A gap from dropping squares of the density: two Al–H σ bonds and one empty orbital of alane

Alane (AlH₃, SMILES [AlH3]). Bond lengths in Å: Al–H3, Al–H4 1.55. We keep 4 electrons in 5 delocalized RHF/6-31G orbitals, named by their main parts, and freeze the other 12. Filled in the mean field: 1 = σ(Al–H3) + σ(Al–H4), 2 = σ(Al–H3) − σ(Al–H4). Empty: 3 = p(Al), 4 = σ*(Al–H3) + σ*(Al–H4), 5 = σ*(Al–H3) − σ*(Al–H4).
H = Σ h_pq E_pq + ½ Σ (pq|rs) (E_pq E_rs − δ_qr E_ps), where E_pq = a†_p↑ a_q↑ + a†_p↓ a_q↓. It is defined by these rounded integrals, in millihartree, with h_pq = h_qp and (pq|rs) = (qp|rs) = (rs|pq). Any others are small, and are set to zero.
h11 = −1538, h22 = −1428, h33 = −1018, h44 = −998, h55 = −801, h14 = 9, h25 = 99
(11|11) = 394, (11|22) = 380, (11|33) = 285, (11|44) = 389, (11|55) = 327, (22|22) = 386, (22|33) = 269, (22|44) = 374, (22|55) = 337, (33|33) = 312, (33|44) = 285, (33|55) = 271, (44|44) = 401, (44|55) = 328, (55|55) = 332
(12|12) = 152, (13|13) = 30, (14|14) = 74, (15|15) = 43, (23|23) = 10, (24|24) = 80, (25|25) = 64, (34|34) = 32, (35|35) = 13, (45|45) = 80
(11|14) = −13, (11|25) = −48, (22|14) = −44, (22|25) = −54, (33|14) = 34, (33|25) = 19, (44|14) = −19, (44|25) = −60, (55|14) = −30, (55|25) = −22
(12|15) = −51, (12|24) = −93, (12|45) = 101, (13|34) = 29, (14|25) = 49, (15|24) = 52, (15|45) = −46, (23|35) = 9, (24|45) = −73

The aim is a proved window on the lowest singlet level of one symmetry, with a gap that comes from an operator below H whose levels can be written down. The exact low levels and their states were computed first, by diagonalization. No proof relies on them, but they were used to pose the problem, and help to choose the symmetry, where to start, which bounds to try or keep and when to stop. A ket such as |2u00d⟩ is the normalized, spin-adapted configuration with those occupations n1, n2, …, where u and d are single electrons that raise and lower the running spin by ½ (Condon–Shortley phases, creators in orbital order). Numbers are shown rounded, so 0.00 need not be exactly zero, and bounds are rounded outwards. Any number whose inputs aren't all shown comes from unrounded values, and a list of the lowest or largest may stop within a tie.

Setting up
Every term of H conserves the parity of n3 and of n2 + n5. E₁ ≤ E₂ ≤ … are the levels of H on the 18 singlet configurations of 4 electrons with n3 even and n2 + n5 even.
Measure energies from ⟨22000|H|22000⟩ = 2h11 + 2h22 + (11|11) + (22|22) + 4(11|22) − 2(12|12) = −2·1538 − 2·1428 + 394 + 386 + 4·380 − 2·152 = −3936. The mean field of |22000⟩, F_pq = h_pq + Σ_r n_r [(pq|rr) − ½(pr|rq)], has F11 = −536, F22 = −434, F33 = 50, F44 = 374 and F55 = 420, with the rest at most 1 in size.
The lowest diagonal energies:
  |22000⟩ at 0
  ⟨20200|H|20200⟩ = 2F33 − 2F22 + (22|22) + (33|33) − 4(22|33) + 2(23|23) = 2·50 + 2·434 + 386 + 312 − 4·269 + 2·10 = 610
  ⟨2u00d|H|2u00d⟩ = F55 − F22 − (22|55) + 2(25|25) = 420 + 434 − 337 + 2·64 = 645
  |u20d0⟩ at 669, |02200⟩ at 798

A trial state for E₁
Let ψ be the normalized lowest state in a trial space of selected configurations, with the mean μ (an upper bound), the residual r = (H − μ)ψ and the variance σ² = |r|². Select |22000⟩. Then μ = 0.0 and σ² = 29100. Adding a configuration f, with residual r and Δ = H_ff − μ, should lower μ by the second-order gain √(Δ²/4 + r²) − Δ/2 ≈ r²/Δ. Each addition cancels its share of σ², but brings new residuals.
Candidates to add:
  |20020⟩: r = 80, Δ = 1067, gain 6.0, share 22%
  |20002⟩: r = 64, Δ = 1206, gain 3.4, share 14%
  |ud0ud⟩: r = −101, Δ = 1407.5, gain 7.2, share 35%
  |02200⟩: r = 30, Δ = 798, gain 1.1, share 3%
  |02020⟩: r = 74, Δ = 1207, gain 4.5, share 19%
  |02002⟩: r = 43, Δ = 1416, gain 1.3, share 6%
Add all but |02200⟩ and |02002⟩, the best four of these for μ. Then μ = −23.4 and σ² = 3350. If the first level is E and the second is at least β > μ, then ⟨(H − E)(H − β)⟩ ≥ 0 gives Temple's bound E ≥ μ − σ²/(β − μ), whose last term is the loss.

Dropping every square
For any occupations ν, put ρ_pp = n_p − ν_p and, for p < q, ρ_pq = E_pq + E_qp. With a and b running over these pairs, H = c + Σ u_a ρ_a + W, where W = ½ Σ (a|b) ρ_a ρ_b and u_pq = h_pq + Σ_r [ν_r (pq|rr) − ½(pr|rq)]. Any part of W with a positive definite matrix is a sum of squares and can be dropped, as in Onsager's argument.
Take ν from |22000⟩, so that u_pq = F_pq + ½ Σ_r (ν_r − 1)(pr|rq):
  u11 = −536 + ½(394 + 152 − 30 − 74 − 43) = −336.5
  u22 = −434 + ½(152 + 386 − 10 − 80 − 64) = −242
  u33 = 50 + ½(30 + 10 − 312 − 32 − 13) = −108.5
  u44 = 374 + ½(74 + 80 − 32 − 401 − 80) = 194.5
  u55 = 420 + ½(43 + 64 − 13 − 80 − 332) = 261
  u14 = 1 + ½(−13 − 93 − 29 + 19 + 46) = −34
  u25 = −9.5
There W has the mean ½ Σ (pq|pq)⟨ρ_pq²⟩ = 30 + 74 + 43 + 10 + 80 + 64 = 301, so c = −301. The matrix (a|b) is positive definite, by an exact check, so W ≥ 0. That leaves the one-electron operator 856 + Σ u_pq E_pq. Rotating the orbitals within each symmetry to diagonalize u turns its diagonal into −338.7, −242.2, −108.5, 196.7 and 261.2. The lowest fillings in this sector:
  22000, one singlet: 856 − 2·338.67 − 2·242.2 = −305.7
  20200, one singlet: −305.7 + 2·242.2 − 2·108.5 = −38.3
  02200, one singlet: −305.7 + 2·338.67 − 2·108.5 = 154.6
So E₁ ≥ −306 and E₂ ≥ −39. With β = −39, which isn't above μ, there's no bound yet.

Keeping the Coulomb terms
For a diagonal bound, keep back C = ½κ Σ (pp|qq) ρ_pp ρ_qq − ½η Σ ρ_pp² from W, and borrow ½ε ρ_pq² for each p < q, with ε large enough that the rest is positive definite given Σ ρ_pp = 0. Since ρ_pq is at most m = 2 − |n_p + n_q − 2| in size, H is at least the diagonal B = c + Σ u_pp ρ_pp + C − Σ |u_pq| m − ½ε Σ m². Scan 21 pairs of κ and η. With β for level 2 of B, these rows have the best pair and some others:
  κ = 0 and η = 0: ε = 0, β = −102
  κ = 0.5 and η = 5: ε = 24, β = −250
  κ = 0.5 and η = 10: ε = 8.5, β = −84
  κ = 0.5 and η = 20: ε = 0.5, β = −28
  κ = 0.5 and η = 40: ε = 0, β = −102
  κ = 0.5 and η = 80: ε = 0, β = −262
  κ = 0.8 and η = 20: ε = 59, β = −634
  κ = 1 and η = 20: ε = 231, β = −2634
With κ = 0.5 and η = 20, an exact check allows ε = 0.5, and B is lowest in this sector for these occupations:
  22000, one singlet: −301 + 0 + 0 − 87 − 6 = −394
  20200, one singlet: −301 + 267 + 80 − 68 − 6 = −28
  21001, one singlet: −301 + 503 − 9 − 87 − 4.5 = 101.5
So E₁ ≥ −394 and E₂ ≥ −28. With β = −28, which isn't above μ, there's no bound yet.

Giving the squares back to the lowest configurations
On |22000⟩, |20200⟩, |2u00d⟩, |u20d0⟩ and |02200⟩, B is −394, −28, 101.5, 123 and 186, whereas H_ff is 0, 610, 645, 669 and 798. On the rest, B ≥ 494. Of six such sets of lowest configurations that were tried, this one best combines a wide gap with a small matrix.
Let i and j run over a model space, and on the span of the other configurations let H be at least a diagonal matrix with entries b_f > e. Completing the square in their amplitudes folds them into the effective Hamiltonian M_ij = H_ij − Σ_f H_if H_fj/(b_f − e) (Löwdin's partitioning). As H − e has no more negative eigenvalues than M − e, and M falls as e rises, level k is at least the lesser of e and M's k-th eigenvalue.
Fold into |22000⟩, |20200⟩, |2u00d⟩, |u20d0⟩ and |02200⟩, with b_f = B_f and e = 350. This e is a round value near the best one, which was found numerically. The largest terms:
  |20020⟩: couplings 80, 32, −103, 132, 0; H_ff = 1067, b_f − e = 175
  |20002⟩: couplings 64, 13, 45, 0, 0; H_ff = 1206, b_f − e = 226
  |ud0ud⟩: couplings −101, 0, −44, 24, 0; H_ff = 1407.5, b_f − e = 268
  |u02d0⟩: couplings 0, 49, 0, 10, −132; H_ff = 1217, b_f − e = 145
  |02020⟩: couplings 74, 0, 0, −7.1, 32; H_ff = 1207, b_f − e = 255
  |0u20d⟩: couplings 0, −72, 30, 0, 105; H_ff = 1441, b_f − e = 386.5
Then:
  M11 = 0 − 101²/268 − 80²/175 − 74²/255 − … = −118
  M22 = 610 − 49²/145 − 72²/386.5 − 74²/633 − … = 562
  M33 = 645 − 103²/175 − 72²/530 − 45²/226 − … = 540
  M44 = 669 − 132²/175 − 65²/530 − 64²/750 − … = 550
  M34 = −3 + 103·132/175 + 72·65/530 − 74·46/757.5 + … = 81
M's lower triangle:
  |22000⟩: −118
  |20200⟩: −8, 562
  |2u00d⟩: 11, 35, 540
  |u20d0⟩: −42, −27, 81, 550
  |02200⟩: 20, 204, −10, 53, 631
Its eigenvalues are −122, 357, 499, 624 and 808. So E₂ ≥ 350. With β = 350, E₁ ≥ −23.4 − 3345/373 = −32.4.
Keeping squares within bonds was also tried, and gives β = −244.5 (computed), so it isn't used.

Improving the trial state for E₁
Candidates to add:
  |02200⟩: r = 0.990·30 − 0.062·32 = 27.7, Δ = 821, gain 0.93, share 23%
  |02002⟩: r = 0.990·43 + 0.0902·150 − 0.058·152 − 0.062·80 = 42.32, Δ = 1439, gain 1.2, share 54%
  |0u02d⟩: r = 0.090·60 + 0.072·72 + 0.062·2.8 = 10.8, Δ = 1780, gain 0.0655, share 3%
  |00022⟩: r = −0.0902·101 − 0.058·74 − 0.062·64 − 0.072·43 = −20.5, Δ = 2246, gain 0.19, share 13%
Add |02200⟩, |02002⟩ and |00022⟩, the best three of these for the window. Then μ = −25.83 and σ² = 274. So E₁ ≥ −25.834 − 274/376 = −26.57.

Result
So E₁ lies in [−26.57, −25.83], a window of 0.74. Diagonalization gives E₁ = −26.056 and E₂ = 470 (computed).
Temple's loss with each β, for the states with σ² = 3350 and 274:
  no squares kept, β = −39: no bound
  Coulomb terms, β = −28: no bound
  folding, β = 350: 9.0 and 0.73
  the exact E₂, β = 470: 6.8 and 0.55

A second case: three Al–H σ bonds of alane with its Al–H4 bond stretched to 1.75 Å

Alane (AlH₃, SMILES [AlH3]), with its Al–H4 bond stretched from 1.55 to 1.75 Å. Bond lengths in Å: Al–H2, Al–H3 1.55. We keep 6 electrons in 6 delocalized RHF/6-31G orbitals, named by their main parts, and freeze the other 10. Filled in the mean field: 1 = σ(Al–H2) + σ(Al–H3) + σ(Al–H4), 2 = σ(Al–H2) − σ(Al–H3), 3 = σ(Al–H2) + σ(Al–H3) − σ(Al–H4). Empty: 4 = σ*(Al–H4) + σ*(Al–H2) + σ*(Al–H3), 5 = σ*(Al–H4) − σ*(Al–H2) − σ*(Al–H3), 6 = σ*(Al–H2) − σ*(Al–H3).
Now H has these integrals:
h11 = −2014, h22 = −1877, h33 = −1814, h44 = −1486, h55 = −1365, h66 = −1327, h13 = −19, h14 = −57, h15 = 12, h26 = 24, h34 = 26, h35 = −7, h45 = 40
(11|11) = 345, (11|22) = 347, (11|33) = 297, (11|44) = 314, (11|55) = 333, (11|66) = 322, (22|22) = 387, (22|33) = 257, (22|44) = 285, (22|55) = 339, (22|66) = 337, (33|33) = 405, (33|44) = 377, (33|55) = 278, (33|66) = 278, (44|44) = 382, (44|55) = 294, (44|66) = 302, (55|55) = 351, (55|66) = 304, (66|66) = 332
(12|12) = 121, (13|13) = 79, (14|14) = 44, (15|15) = 45, (16|16) = 39, (23|23) = 36, (24|24) = 34, (25|25) = 57, (26|26) = 64, (34|34) = 89, (35|35) = 36, (36|36) = 27, (45|45) = 57, (46|46) = 61, (56|56) = 46
(11|13) = 26, (11|14) = 8, (11|15) = 1, (11|26) = −19, (11|34) = −22, (11|35) = −2, (11|45) = −26, (22|13) = 63, (22|14) = −12, (22|15) = 30, (22|26) = −54, (22|34) = −50, (22|35) = 9, (22|45) = −58, (33|13) = −74, (33|14) = −12, (33|15) = −11, (33|26) = 13, (33|34) = 77, (33|35) = 35, (33|45) = 56, (44|13) = −52, (44|15) = −3, (44|26) = 9, (44|34) = 53, (44|35) = 32, (44|45) = 38, (55|13) = 45, (55|14) = −9, (55|15) = −10, (55|26) = −39, (55|34) = −18, (55|35) = −4, (55|45) = −36, (66|13) = 18, (66|14) = 7, (66|15) = 29, (66|26) = −22, (66|34) = −33, (66|35) = 9, (66|45) = −29
(12|16) = −21, (12|23) = 60, (12|24) = −41, (12|25) = 70, (12|36) = −46, (12|46) = 79, (12|56) = −56, (13|14) = −9, (13|15) = 6, (13|26) = −42, (13|34) = −57, (13|35) = −17, (13|45) = −60, (14|15) = −12, (14|26) = 39, (14|34) = −23, (14|35) = −28, (14|45) = 3, (15|26) = −25, (15|34) = −23, (15|35) = 20, (15|45) = −17, (16|23) = −24, (16|24) = 33, (16|25) = −26, (16|36) = 7, (16|46) = −7, (16|56) = 33, (23|24) = −30, (23|25) = 36, (23|36) = −20, (23|46) = 34, (23|56) = −36, (24|25) = −34, (24|36) = 16, (24|46) = −22, (24|56) = 36, (25|36) = −32, (25|46) = 49, (25|56) = −42, (26|34) = 20, (26|35) = −18, (26|45) = 39, (34|35) = 32, (34|45) = 56, (35|45) = 11, (36|46) = −36, (36|56) = 21, (46|56) = −34

The aim is a proved window on the lowest singlet level of one symmetry, with a gap that comes from an operator below H whose levels can be written down. Again the exact levels and states were used to pose the problem, and help to choose the symmetry, where to start, which bounds to try or keep and when to stop.

Setting up
Every term of H conserves the parity of n2 + n6. E₁ ≤ E₂ ≤ … are the levels of H on the 95 singlet configurations of 6 electrons with n2 + n6 even.
Measure energies from ⟨222000|H|222000⟩ = 2h11 + 2h22 + 2h33 + (11|11) + (22|22) + (33|33) + 4(11|22) + 4(11|33) + 4(22|33) − 2(12|12) − 2(13|13) − 2(23|23) = −2·2014 − 2·1877 − 2·1814 + 345 + 387 + 405 + 4·347 + 4·297 + 4·257 − 2·121 − 2·79 − 2·36 = −7141. The mean field of |222000⟩ has F11 = −581, F22 = −439, F33 = −416, F44 = 299, F55 = 397 and F66 = 417, with the rest at most 2 in size.
The lowest diagonal energies:
  |222000⟩ at 0
  ⟨22ud00|H|22ud00⟩ = F44 − F33 − (33|44) + 2(34|34) = 299 + 416 − 377 + 2·89 = 516
  ⟨22u0d0|H|22u0d0⟩ = F55 − F33 − (33|55) + 2(35|35) = 397 + 416 − 278 + 2·36 = 607
  ⟨2u200d|H|2u200d⟩ = F66 − F22 − (22|66) + 2(26|26) = 417 + 439 − 337 + 2·64 = 647
  |u22d00⟩ at 654, |u220d0⟩ at 735

A trial state for E₁
Select |222000⟩. Then μ = 0.0 and σ² = 45600.
Candidates to add:
  |220200⟩: r = 89, Δ = 887, gain 8.8, share 17%
  |220ud0⟩: r = 45.3, Δ = 1099, gain 1.9, share 4.5%
  |2ud0ud⟩: r = 50, Δ = 1172, gain 2.1, share 5%
  |202ud0⟩: r = −48, Δ = 1155, gain 2.0, share 5%
  |202020⟩: r = 57, Δ = 1168, gain 2.8, share 7%
  |202002⟩: r = 64, Δ = 1211, gain 3.4, share 9%
  |u2dud0⟩: r = 51, Δ = 1225, gain 2.1, share 6%
  |ud2u0d⟩: r = −72, Δ = 1399.5, gain 3.7, share 11%
  |ud20ud⟩: r = 51, Δ = 1423.5, gain 1.8, share 6%
Add all but |220ud0⟩, |202ud0⟩ and |ud20ud⟩, the best six of these for μ. Then μ = −24.97 and σ² = 21100. Choosing by share gives μ = −24.5, σ² = 21900.

Dropping every square
Take ν from |222000⟩, so that u_pq = F_pq + ½ Σ_r (ν_r − 1)(pr|rq):
  u11 = −581 + ½(345 + 121 + 79 − 44 − 45 − 39) = −372.5
  u22 = −439 + ½(121 + 387 + 36 − 34 − 57 − 64) = −244.5
  u33 = −416 + ½(79 + 36 + 405 − 89 − 36 − 27) = −232
  u44 = 299 + ½(44 + 34 + 89 − 382 − 57 − 61) = 132.5
  u55 = 397 + ½(45 + 57 + 36 − 57 − 351 − 46) = 239
  u66 = 417 + ½(39 + 64 + 27 − 61 − 46 − 332) = 262.5
  u14 = 1 + ½(8 − 41 − 57 + 17 + 7) = −32
  u13 = 3, u15 = 12, u26 = −5.5, u34 = 3, u35 = 2, u45 = 7
There W has the mean ½ Σ (pq|pq)⟨ρ_pq²⟩ = 44 + 45 + 39 + 34 + 57 + 64 + 89 + 36 + 27 = 435, so c = −435. The rounded matrix (a|b) is positive definite, by an exact check, once 0.5 is added to each (pq|pq) with p < q. As ρ_pq² ≤ 4, this shows that W ≥ −½·0.5·4·15 = −15. That leaves the one-electron operator 1248 + Σ u_pq E_pq. Rotating the orbitals within each symmetry to diagonalize u turns its diagonal into −374.8, −244.6, −232.0, 134.2, 239.6 and 262.6. The lowest fillings in this sector:
  222000, one singlet: 1248 − 2·374.8 − 2·244.56 − 2·232.0 = −454.7
  221100, one singlet: −454.7 + 231.96 + 134.17 = −88.6
  221010, one singlet: −454.7 + 232.0 + 239.6 = 16.9
So E₁ ≥ −455 and E₂ ≥ −89. With β = −89, which isn't above μ, there's no bound yet.

Keeping the Coulomb terms
Scan 21 pairs of κ and η. With β for level 2 of B, these rows have the best pair and some others:
  κ = 0 and η = 0: ε = 0.5, β = −162.5
  κ = 0.5 and η = 0: ε = 192, β = −4821.5
  κ = 0.8 and η = 0: ε = 809, β = −23320
  κ = 1 and η = 5: ε = 8361, β = −249887
  κ = 1 and η = 10: ε = 4070, β = −121172
  κ = 1 and η = 20: ε = 1925, β = −56852
  κ = 1 and η = 40: ε = 852.5, β = −24737
With κ = 0 and η = 0, an exact check allows ε = 0.5, and B is lowest in this sector for these occupations:
  222000, one singlet: −435 + 0 + 0 − 109 − 9 = −553
  221100, one singlet: −435 + 364.5 + 0 − 85 − 7 = −162.5
  221010, one singlet: −435 + 471 + 0 − 104 − 7 = −75
So E₁ ≥ −553 and E₂ ≥ −163. With β = −163, which isn't above μ, there's no bound yet.

Giving the squares back to the lowest configurations
On |222000⟩, |22ud00⟩, |22u0d0⟩, |2u200d⟩, |u22d00⟩ and |u220d0⟩, B is −553, −162.5, −75, −44, −41 and 84.5, whereas H_ff is 0, 516, 607, 647, 654 and 735. On the rest, B ≥ 223. Of six such sets of lowest configurations that were tried, this one best combines a wide gap with a small matrix.
Fold into |222000⟩, |22ud00⟩, |22u0d0⟩, |2u200d⟩, |u22d00⟩ and |u220d0⟩, with b_f = B_f and e = 180. This e is a round value near the best one, which was found numerically. The largest terms:
  |220200⟩: couplings 89, −37, 79, 0, 81, 0; H_ff = 887, b_f − e = 44
  |220ud0⟩: couplings 45, 53, −86, 0, 17, 57; H_ff = 1099, b_f − e = 133.5
  |2ud0ud⟩: couplings 50, −62, 53, 11, 0, −62; H_ff = 1172, b_f − e = 250
  |202200⟩: couplings 34, 42, 0, −31, 58, 0; H_ff = 1173, b_f − e = 88
  |202ud0⟩: couplings −48, −36, 30, 85, −70, 41; H_ff = 1155, b_f − e = 175.5
  |202020⟩: couplings 57, 0, −51, −59, 0, −99; H_ff = 1168, b_f − e = 259
  |u2d200⟩: couplings 33, −70, −3, 0, −82, −56; H_ff = 1104, b_f − e = 167.5
Then:
  M11 = 0 − 89²/44 − 72²/284 − 45²/133.5 − … = −337
  M22 = 516 − 37²/44 − 70²/167.5 − 53²/133.5 − … = 337
  M33 = 607 − 79²/44 − 86²/133.5 − 53²/162.5 − … = 294
  M44 = 647 − 85²/175.5 − 89²/553 − 59²/259 − … = 506
  M15 = 1 − 89·81/44 − 34·58/88 − 48·70/175.5 + … = −188
M's lower triangle:
  |222000⟩: −337.3
  |22ud00⟩: 50, 337
  |22u0d0⟩: −113, 126, 294
  |2u200d⟩: 12, 39, −34, 506
  |u22d00⟩: −188, −11.6, −151, 57, 310
  |u220d0⟩: 15, −51, 26.4, −44, −18, 572
Its lowest eigenvalues are −427, 184, 303, 473 and 529. So E₂ ≥ 180. With β = 180, E₁ ≥ −24.97 − 21100/205 = −128.
Keeping squares within bonds was also tried, but no square gains enough to keep.

Improving the trial state for E₁
The largest |r| are 57 on |ud20ud⟩, 49 on |202ud0⟩ and 47 on |022200⟩. Totals above each cut:
  above 50: one configuration, gain 2.2, share 15%
  above 30: 10 configurations, gain 14, share 83%
  above 20: 13 configurations, gain 15, share 90%
  above 10: 18 configurations, gain 15, share 95%
Add all above 20, and then any whose new residuals are above it, which takes the trial space from seven to 21 configurations. Then μ = −42.0 and σ² = 2840. So E₁ ≥ −41.95 − 2840/222 = −54.8. From here, aim for a window of at most 5 on E₁.
The largest |r| are 17 on |ud02ud⟩, 16 on |200220⟩ and 16 on |020220⟩. This step's goal is to bring the window on E₁ below 4.6. Of the cuts on |r| that were tried (10 and 5), take the highest that meets the goal. Add all above 5, and then any whose new residuals are above it, which takes the trial space from 21 to 48 configurations. Then μ = −43.43 and σ² = 261. So E₁ ≥ −43.43 − 261/223 = −44.61.

Result
So E₁ lies in [−44.61, −43.43], a window of 1.18. Diagonalization gives E₁ = −43.585 and E₂ = 444 (computed).
Temple's loss with each β, for the states with σ² = 21100 and 261:
  no squares kept, β = −89: no bound
  Coulomb terms, β = −163: no bound
  folding, β = 180: 100 and 1.2
  the exact E₂, β = 444: 45 and 0.54